Boundary terms in a cluster bound for the Kondo lattice model on the chain with third-neighbour bonds at n = 4/5

Spin-½ electrons move on an infinite one-dimensional lattice. Each site i also has a localized spin ½, labelled i′. The bonds are of two types:
  α (first neighbours): j–(j+1), with t = 1
  β (third neighbours): j–(j+3), with t = −0.2
Each site has four bonds.

  H = −Σ_bonds t T_ij + Σ_sites J_K S_i·S_i′,

with T_ij = Σ_σ (c†_iσ c_jσ + h.c.), n_i = n_i↑ + n_i↓ and S_i the spin at i. Here J_K = −2. There are n = 4/5 electrons per site, and e is the ground-state energy per site.

Take 4 consecutive sites, numbered 1 to 4. Which equalities between the means of equivalent operators raise its lower bound on e most, starting from equal weights?

Bounds are rounded outwards (lower ones down, upper ones up). Gaps and percentages come from the printed numbers.

Averaging a ground state over the lattice's symmetries keeps its energy and gives equivalent terms equal means. So if a cluster operator h has the same total coefficient, for each type of term, as one cell of H − μ Σ n_i, then e − 0.8μ = ⟨h⟩, which is at least the lowest level λ of h over all sectors of particle number and Sᶻ. Each bound has its own best μ, and a cluster's means refer to a mixture of the lowest states of h with the right density. The cluster has the bonds α 12 23 34, β 14. Equal weights give
  h = −(1/3)(T_12 + T_23 + T_34) + 0.2 T_14 − 0.5(S_1·S_1′ + S_2·S_2′ + S_3·S_3′ + S_4·S_4′) − μ[0.25(n_1 + n_2 + n_3 + n_4)],
and e ≥ −1.5829 at μ ≈ −1.24. The largest sector has 346 states. Some of the means that should agree are (uncertified)
  S_1·S_1′ 0.120, S_2·S_2′ 0.096;
  T_12 1.191, T_23 1.339;
  n_1 0.693, n_2 0.907.

Upper bounds come from trial states. Uncorrelated sites, filled at random so as to minimize just the on-site terms, have energy −0.4. A Fermi sea among frozen local spins (hardly any net spin) gives e ≤ −1.3308. Matrix-product states of bond dimension 16, 40 and 100 give e ≤ −1.3751, −1.3853 and −1.3873. A gap is the distance from a lower bound to −1.3873, relative to the energy −0.4 + 1.3873 = 0.9873 gained over the uncorrelated sites.

If operators F and G are equivalent in the lattice, a multiple of F − G may be added to h, and the best one forces ⟨F⟩ = ⟨G⟩. Below, operators are averaged over the permutations generated by (1 4)(2 3). We write d_i = n_i↑ n_i↓, X_ij = Σ_σ (c†_iσ c_jσ + h.c.) n_i,−σ, Y_ij = Σ_σ (c†_iσ c_jσ + h.c.)(n_i,−σ − n_j,−σ)², S_ij = ½ c†_i σ c_j + h.c. (σ being the Pauli matrices) and R_kij = c†_k↑ c†_k↓ (c_i↓ c_j↑ + c_j↓ c_i↑) + h.c. For the five types of operator whose means disagree most, among simple ones on up to three orbitals, imposing just the most violated relation gives
  S_1′·S_2′ − S_2′·S_3′, with mean 0.483: e ≥ −1.5771;
  n_1 S_1′·S_2′ − n_2 S_2′·S_3′, with mean 0.411: e ≥ −1.5773;
  n_2 S_3′·S_4′ − n_1 S_2′·S_3′, with mean 0.289: e ≥ −1.5781;
  X_23 − X_12, with mean 0.255: e ≥ −1.5653;
  Y_23 − Y_12, with mean 0.235: e ≥ −1.5771.
Each step below makes such trials and keeps the best, reoptimizing all coefficients.
step | F | G | ⟨F⟩, ⟨G⟩ before | both after | lower bound | its rise as a share of the starting gap
1 | X_23 | X_12 | 0.608, 0.353 | 0.453 | −1.5653 | 9.0%
2 | T_12 | T_23 | 1.282, 1.116 | 1.201 | −1.5559 | 4.8%
3 | S_2′·S_12 | S_2′·S_23 | 0.076, 0.021 | 0.044 | −1.5532 | 1.4%
4 | S_1·S_1′ | S_2·S_2′ | 0.123, 0.096 | 0.110 | −1.5484 | 2.5%
5 | n_2 | n_1 | 0.825, 0.775 | 0.800 | −1.5463 | 1.1%
6 | S_1′·S_2 | S_2·S_3′ | −0.045, −0.069 | −0.052 | −1.5456 | 0.4%
7 | d_2 S_2′·S_3′ | d_1 S_1′·S_2′ | −0.048, −0.089 | −0.063 | −1.5445 | 0.6%
8 | n_2 S_1′·S_2′ | n_2 S_2′·S_3′ | −0.216, −0.287 | −0.222 | −1.5433 | 0.6%
9 | S_2′·S_24 | S_1′·S_13 | 0.012, −0.011 | 0.005 | −1.5426 | 0.4%
10 | n_2 S_1′·S_2′ | n_1 S_1′·S_2′ | −0.225, −0.240 | −0.228 | −1.5421 | 0.3%
11 | n_2 S_1·S_2′ | n_1 S_1′·S_2 | −0.070, −0.077 | −0.075 | −1.5420 | 0.1%
12 | Y_23 | Y_12 | 0.739, 0.730 | 0.731 | −1.5419 | 0.1%
13 | S_1′·S_12 | S_2′·S_12 | 0.067, 0.061 | 0.061 | −1.5416 | 0.2%
14 | R_234 | R_123 | 0.059, 0.053 | 0.057 | −1.5415 | 0.1%
15 | n_2 T_34 | n_1 T_23 | 0.842, 0.838 | 0.839 | −1.5415 | 0%

At step 2 the largest mismatch, 0.244 between S_1′·S_2′ and S_2′·S_3′, would have gained 0.0012, against 0.0094 for the one kept. Steps 1, 3, 6, 7, 8, 9, 10, 11, 12, 13, 14 and 15 bring in operators that h did not contain. Rounded to three decimals, the final certificate, at μ = −1.458, adds to h
  0.079(X_23 − X_12) + 0.074(T_12 − T_23) + 0.186(S_2′·S_12 − S_2′·S_23) + 0.447(S_1·S_1′ − S_2·S_2′) + 0.044(n_2 − n_1) + 0.044(S_1′·S_2 − S_2·S_3′) + 0.031(d_2 S_2′·S_3′ − d_1 S_1′·S_2′) − 0.014(n_2 S_1′·S_2′ − n_2 S_2′·S_3′) + 0.095(S_2′·S_24 − S_1′·S_13) + 0.073(n_2 S_1′·S_2′ − n_1 S_1′·S_2′) + 0.027(n_2 S_1·S_2′ − n_1 S_1′·S_2) + 0.032(Y_23 − Y_12) + 0.104(S_1′·S_12 − S_2′·S_12) + 0.015(R_234 − R_123) + 0.021(n_2 T_34 − n_1 T_23).
With 0, 1, 2, … electrons the lowest levels are about 0.00, −0.350, −0.375, −0.375, −0.375, 0.23, 0.91, 1.87, 2.86. The proved minimum gives e ≥ −0.3752 − 1.458 × 0.8 = −1.5416. A separate certificate, not shown, has less rounded coefficients, and its own minimum over all particle numbers gives −1.5415.

Optimizing the weights of H's terms imposes 3 relations and gives −1.5525. Whole families (on any orbitals, primed or not), with P_ij = c†_i↑ c†_i↓ c_j↓ c_j↑ + h.c., add to that:
family | more relations | lower bound | share of that gap closed
+ n_k S_i·S_j | 14 | −1.5428 | 5.9%
+ d_k S_i·S_j | 14 | −1.5448 | 4.7%
+ S_k·S_ij | 5 | −1.5454 | 4.3%
+ S_i·S_j | 5 | −1.5462 | 3.8%
+ Y_ij | 1 | −1.5486 | 2.4%
+ X_ij | 3 | −1.5488 | 2.2%
+ n_i n_j | 1 | −1.5519 | 0.4%
+ n_i d_j | 3 | −1.5521 | 0.2%
+ P_ij | 1 | −1.5523 | 0.1%
+ R_kij | 1 | −1.5523 | 0.1%
+ d_k T_ij | 1 | −1.5524 | 0.1%
+ the families on up to two orbitals together | 16 | −1.5451 | 4.5%
+ the families on up to three orbitals together | 52 | −1.5406 | 7.2%
The first eight families' largest mismatches at the optimized weights are n_2 S_3′·S_4′ −0.131 against n_1 S_2′·S_3′ −0.343; d_2 S_1′·S_2′ −0.044 against d_2 S_2′·S_3′ −0.078; S_1′·S_23 −0.014 against S_2′·S_34 −0.080; S_1′·S_2′ −0.203 against S_2′·S_3′ −0.469; Y_23 0.822 against Y_12 0.755; X_23 0.463 against X_21 0.423; n_2 n_3 0.465 against n_1 n_2 0.450; n_1 d_2 0.039 against n_2 d_1 0.034.
The families d_i d_j, d_i and n_k T_ij, with three relations in all, gain next to nothing alone and have no row. The last row took 2 s from a warm start, and the 15 chosen relations reach 98% of its gain over their starting point.

The gap 0.1533 of the best bound splits among the terms of H by the difference of their uncertified means:
term | coefficient per site | mean in the bound | in the best trial state | part of the gap
S_i·S_i′ | −2 | 0.111 | 0.102 | 0.018
T_ij on α bonds | −1 | 1.133 | 1.137 | −0.004
T_ij on β bonds | 0.2 | −0.925 | −0.228 | 0.139

Result: −1.5406 ≤ e ≤ −1.3873, a gap of 16%. The lower bound comes from adding the families on up to three orbitals together, by a separate certificate that is not shown. The best mean-field energy found, −1.3308, is too high by 0.0565 to 0.2098.